Cutting a C₂₂H₁₆ hydrocarbon with four hexagons into fragments: lower bounds in the Hubbard model

The molecule is C₂₂H₁₆, with the SMILES C=C1C=C2C=C3C=CC=CC3=CC2=CC1=CC1=CC=CC=C1. Its 22 carbons, numbered in that order, have one π orbital each, and the 25 bonds are 1–2–…–22, 2–15, 4–13, 6–11 and 17–22. The Hamiltonian is H = −Σ tᵢⱼhᵢⱼ + U Σ nᵢ↑nᵢ↓, where hᵢⱼ = Σσ (c†ᵢσ cⱼσ + h.c.) hops along a bond. The hopping tᵢⱼ is 1.1 on 1–2, 3–4, 5–6, 7–8, 9–10, 11–12, 13–14 and 15–16, 0.9 on 2–3, 2–15, 4–5, 4–13, 6–7, 6–11, 8–9, 10–11, 12–13, 14–15 and 16–17, and 1 on the other bonds, with U = 4.

We bound E₀, the lowest energy of this finite lattice model with 22 π electrons, using interacting pieces of at most six atoms.

Bounds are rounded outwards (lower ones down, upper ones up), unless marked “about”. Gaps and percentages come from the printed numbers.

From above, the best determinant found, which breaks spin symmetry with |n↑ − n↓| up to 0.85, gives −11.397 and a matrix-product state of bond dimension 300 gives E₀ ≤ −14.038, with a hopping energy of −23.8. For a lower bound, put xᵢ = nᵢ − 1 and qᵢ = xᵢ²/2. Since Σxᵢ = 0, the on-site terms equal 4Σqᵢ. If H is cut into pieces, E₀ is at least the sum of their lowest eigenvalues, each taken over all electron numbers N and spins S (Anderson's bound).

Start with the bonds. Each term is shared equally among those of the 25 pieces that contain it. Like pieces share a row.

piece | how many | N, S | energy ≥
−1.1h₁₂ + 4q₁ + (4/3)q₂ | 1 | 2, 0 | −1.23918
−0.9h₂₃ + (4/3)q₂ + 2q₃ | 7 | 2, 0 | −1.15022
−0.9h₂,₁₅ + (4/3)(q₂ + q₁₅) | 3 | 2, 0 | −1.25283
−1.1h₃₄ + 2q₃ + (4/3)q₄ | 5 | 2, 0 | −1.51921
−1.1h₇₈ + 2(q₇ + q₈) | 2 | 2, 0 | −1.41661
−0.9h₈₉ + 2(q₈ + q₉) | 1 | 2, 0 | −1.05913
−h₁₇,₁₈ + (4/3)q₁₇ + 2q₁₈ | 2 | 2, 0 | −1.33334
−h₁₈,₁₉ + 2(q₁₈ + q₁₉) | 4 | 2, 0 | −1.23607

So E₀ ≥ −1.23918 − 7×1.15022 − 3×1.25283 − 5×1.51921 − 2×1.41661 − 1.05913 − 2×1.33334 − 4×1.23607 = −32.14857. The pieces' ground states disagree: ⟨q₂⟩ is 0.120 in {1, 2} but 0.163 in {2, 15} (the symmetry-averaged trial state has 0.119). Moving a little of a term to the piece where it contributes the higher energy raises the sum.

The next table tunes the shares, then adds a free-electron piece that spans the whole graph (its minimum is −Σ|one-electron levels|), and then lets overlapping pieces trade terms Sᵢ·Sⱼ, xᵢxⱼ and longer hops that cancel in the sum. A piece that lies inside a larger one is dropped. A linking piece is a bond that those rings miss, with its neighbours if that makes at most six.

pieces | how many | atoms in each | equal | tuned | free piece | trades | gap/hopping energy | seconds
bonds | 25 | 2 | −32.15 | −32.08 | −24.57 | −24.57 | 44% | 2.5
stars (an atom and its neighbours) | 21 | 3–4 | −19.47 | −16.78 | −16.78 | −16.59 | 11% | 4.7
connected triples | 35 | 3 | −21.45 | −19.20 | −18.91 | −18.86 | 20% | 12
hexagons with linking pieces | 7 | 4–6 | −17.82 | −16.42 | −16.41 | −16.21 | 9.1% | 15
connected sets of four | 54 | 4 | −20.95 | −16.44 | −16.44 | −15.82 | 7.5% | 61
bonds with all their neighbours | 24 | 4–6 | −18.95 | −15.91 | −15.91 | −15.35 | 5.5% | 52

For the bonds with all their neighbours, the three steps remove 62%, 0% and 11% of the equal shares' gap. The connected sets of four end above the hexagons with linking pieces, although the latter have up to six atoms. Without the free piece, the tuned bonds do worse than simply dropping U, which gives about −29.77.

Here is a whole certificate on the hexagons with linking pieces, with the shares from the column “tuned” rounded. A piece's slack is its mean in the trial state less its bound.

piece | copies | N, S | energy ≥ | slack
−1.1h₁₂ − 0.5(h₂₃ + h₂,₁₅) + 4(q₁ + q₂) | 1 | tie, 3 to 5 electrons | −1.306 | 0.061
−0.4(h₂₃ + h₁₄,₁₅) + 0.1h₂,₁₅ − 1.1(h₃₄ + h₁₃,₁₄) − 0.8h₄,₁₃ − 0.1q₂ + 4q₃ + 3(q₄ + q₁₃) + 3.9q₁₄ | 1 | 6, 0 | −2.671 | 0.517
−0.5(h₂,₁₅ + h₁₄,₁₅) − 0.9h₁₅,₁₆ − 0.1h₁₆,₁₇ + 0.1(q₂ + q₁₄) + 4.2q₁₅ + 2q₁₆ | 1 | 5, 1/2 | −1.246 | 0.167
−0.9(h₄₅ + h₁₂,₁₃) − 0.1h₄,₁₃ − 1.1(h₅₆ + h₁₁,₁₂) − 0.5h₆,₁₁ + q₄ + q₁₃ + 4(q₅ + q₁₂) + 2.4(q₆ + q₁₁) | 1 | 6, 0 | −3.437 | 0.785
−0.9(h₆₇ + h₈₉ + h₁₀,₁₁) − 0.4h₆,₁₁ − 1.1(h₇₈ + h₉,₁₀) + 1.6(q₆ + q₁₁) + 4(q₇ + q₈ + q₉ + q₁₀) | 1 | 6, 0 | −3.528 | 0.679
−0.2h₁₅,₁₆ − 0.8h₁₆,₁₇ − 0.6(h₁₇,₁₈ + h₁₇,₂₂) − 0.2q₁₅ + 2q₁₆ + 4.3q₁₇ + 0.5(q₁₈ + q₂₂) | 1 | 5, 1/2 | −1.345 | 0.246
−0.4(h₁₇,₁₈ + h₁₇,₂₂) − (h₁₈,₁₉ + h₁₉,₂₀ + h₂₀,₂₁ + h₂₁,₂₂) − 0.3q₁₇ + 3.5(q₁₈ + q₂₂) + 4(q₁₉ + q₂₀ + q₂₁) | 1 | 6, 0 | −3.041 | 0.081

So E₀ ≥ −1.306 − 2.671 − 1.246 − 3.437 − 3.528 − 1.345 − 3.041 = −16.574. The slacks add up to 2.536, which is this certificate's gap, and 31% of that lies in the piece on {4, 5, 6, 11, 12, 13}. The best entry in the table of all the cuts gives −15.35 ≤ E₀ ≤ −14.038.